Ground-state bootstrap of two planar rotors with gear-like coupling

The angles φⱼ have period 2π, and nⱼ = −i ∂/∂φⱼ has no cut-off. H = n₁² + 2n₂² + V, with
  V = −0.5 cos(φ₁ + φ₂) + 2 cos 2φ₂.
Bound the ground energy E₀ on both sides.

Bounds are rounded outwards (lower ones down, upper ones up). Gaps and growth factors come from the printed numbers, and keep two significant digits.

The ground state is invariant under (φ₁, φ₂) → (−φ₁, −φ₂) and (φ₁, φ₂) → (φ₁ + π, φ₂ + π). For an angle θ, write i[H, θ] = 2κm with [θ, m] = i, and V′ = i[m, V]. The stationarity of m sin tθ is the recursion 2κt⟨m cos tθ m⟩ = ⟨V′ sin tθ⟩ − ½κt³⟨cos tθ⟩. For instance, at t = 1:
  θ = φ₁ + φ₂: κ = 3, m = (n₁ + 2n₂)/3, V′ = (3 sin(φ₁ + φ₂) − 16 sin 2φ₂)/6
    ⟨m cos θ m⟩ = (3 − 18⟨cos(φ₁ + φ₂)⟩ − 16⟨cos(φ₁ − φ₂)⟩ − 3⟨cos(2φ₁ + 2φ₂)⟩ + 16⟨cos(φ₁ + 3φ₂)⟩)/72
  θ = 2φ₂: κ = 8, m = 0.5n₂, V′ = 0.25 sin(φ₁ + φ₂) − 2 sin 2φ₂
    ⟨m cos θ m⟩ = (−8 + ⟨cos(φ₁ − φ₂)⟩ − 32⟨cos 2φ₂⟩ − ⟨cos(φ₁ + 3φ₂)⟩ + 8⟨cos 4φ₂⟩)/128

For a real periodic F, H is the local energy ε = (H exp F)/exp F plus a positive form in the operators ∂ⱼ − ∂ⱼF. Take
  F = 0.11 cos(φ₁ + φ₂) − 0.21 cos 2φ₂
  ∂₁F = −0.11 sin(φ₁ + φ₂)
  ∂₂F = −0.11 sin(φ₁ + φ₂) + 0.42 sin 2φ₂
  ε = −0.19455 − 0.17 cos(φ₁ + φ₂) + 0.0924 cos(φ₁ − φ₂) + 0.32 cos 2φ₂ + 0.01815 cos(2φ₁ + 2φ₂) − 0.0924 cos(φ₁ + 3φ₂) + 0.1764 cos 4φ₂
A sum of squares proves ε ≥ −0.69, so E₀ ≥ −0.69. With more harmonics,
  F = 0.17 cos(φ₁ + φ₂) − 0.05 cos(φ₁ − φ₂) − 0.23 cos 2φ₂ + 0.01 cos(φ₁ + 3φ₂) − 0.01 cos 4φ₂
  ε = −0.26125 + 0.0085 cos 2φ₁ − 0.0084 cos(φ₁ + φ₂) + 0.0088 cos(φ₁ − φ₂) + 0.1028 cos 2φ₂ + 0.04585 cos(2φ₁ + 2φ₂) + 0.00375 cos(2φ₁ − 2φ₂) + 0.0296 cos(φ₁ + 3φ₂) + 0.0596 cos(φ₁ − 3φ₂) − 0.1109 cos 4φ₂ + 0.0119 cos(2φ₁ + 4φ₂) − 0.0412 cos(φ₁ + 5φ₂) + 0.004 cos(φ₁ − 5φ₂) + 0.0368 cos 6φ₂ + 0.00095 cos(2φ₁ + 6φ₂) − 0.0024 cos(φ₁ + 7φ₂) + 0.0016 cos 8φ₂
Now ε ≥ −0.57, so E₀ ≥ −0.57.

At level L, an operator O combines products of up to L of V's exponentials, and of up to L − 1 with one nⱼ. Every state has ⟨O†O⟩ ≥ 0, and the ground state is stationary and has ⟨O†[H, O]⟩ ≥ 0 too. The least and greatest ⟨H⟩ that they allow bound E₀, by exactly checked semidefinite duals. The gap is from the lower bound to the best trial energy, relative to the energy gained from V, −E₀ ≈ 0.290.

L | operators | lower, from ⟨O†O⟩ alone | lower | upper | gap | seconds
1 | 7 | −0.561 | −0.358 | none | 0.24 | 0.07
2 | 23 | −0.2956 | −0.28968 | 5.017 | 6.1×10⁻⁴ | 0.2
3 | 51 | −0.289600 | −0.289504230 | 1.101 | 7.6×10⁻⁸ | 2

Trial states give E₀ ≤ −0.243 (a product state) and E₀ ≤ −0.289504208 (all |nⱼ| ≤ 15). The bootstrap's upper bound can't pass about 0.18, the ground energy with n shifted by (0.5, 0.5), whose commutators are the same. With constraints left out at level 2:

restriction | lower | distance from the best trial energy grows by
no exponential multiplies an nⱼ | −0.2962 | ×38
only multiples of one term's angle | −0.2912 | ×9.6
no product of two exponentials | −0.2982 | ×49
no new operator uses φ₁ + φ₂ | −0.304 | ×82
no new operator uses 2φ₂ | −0.323 | ×190

The constraints bound other means too. The last two columns are uncertified.

mean of | certified at level 2, with ⟨H⟩ ≤ the trial energy | an optimum of ⟨O†O⟩ ≥ 0 at level 1 | product state
cos(φ₁ + φ₂) | [0.1775, 0.1855] | 0.41 | 0 within 10⁻⁴
cos 2φ₂ | [−0.2448, −0.2404] | −0.38 | −0.24
n₁² | [0.0174, 0.0191] | 0.064 | 0 within 10⁻⁴
n₁n₂ | [0.01225, 0.01320] | 0.011 | 0 within 10⁻⁴
n₂² | [0.1319, 0.1367] | 0.17 | 0.12

Second-order perturbation theory gives −0.29167, which is provably too low.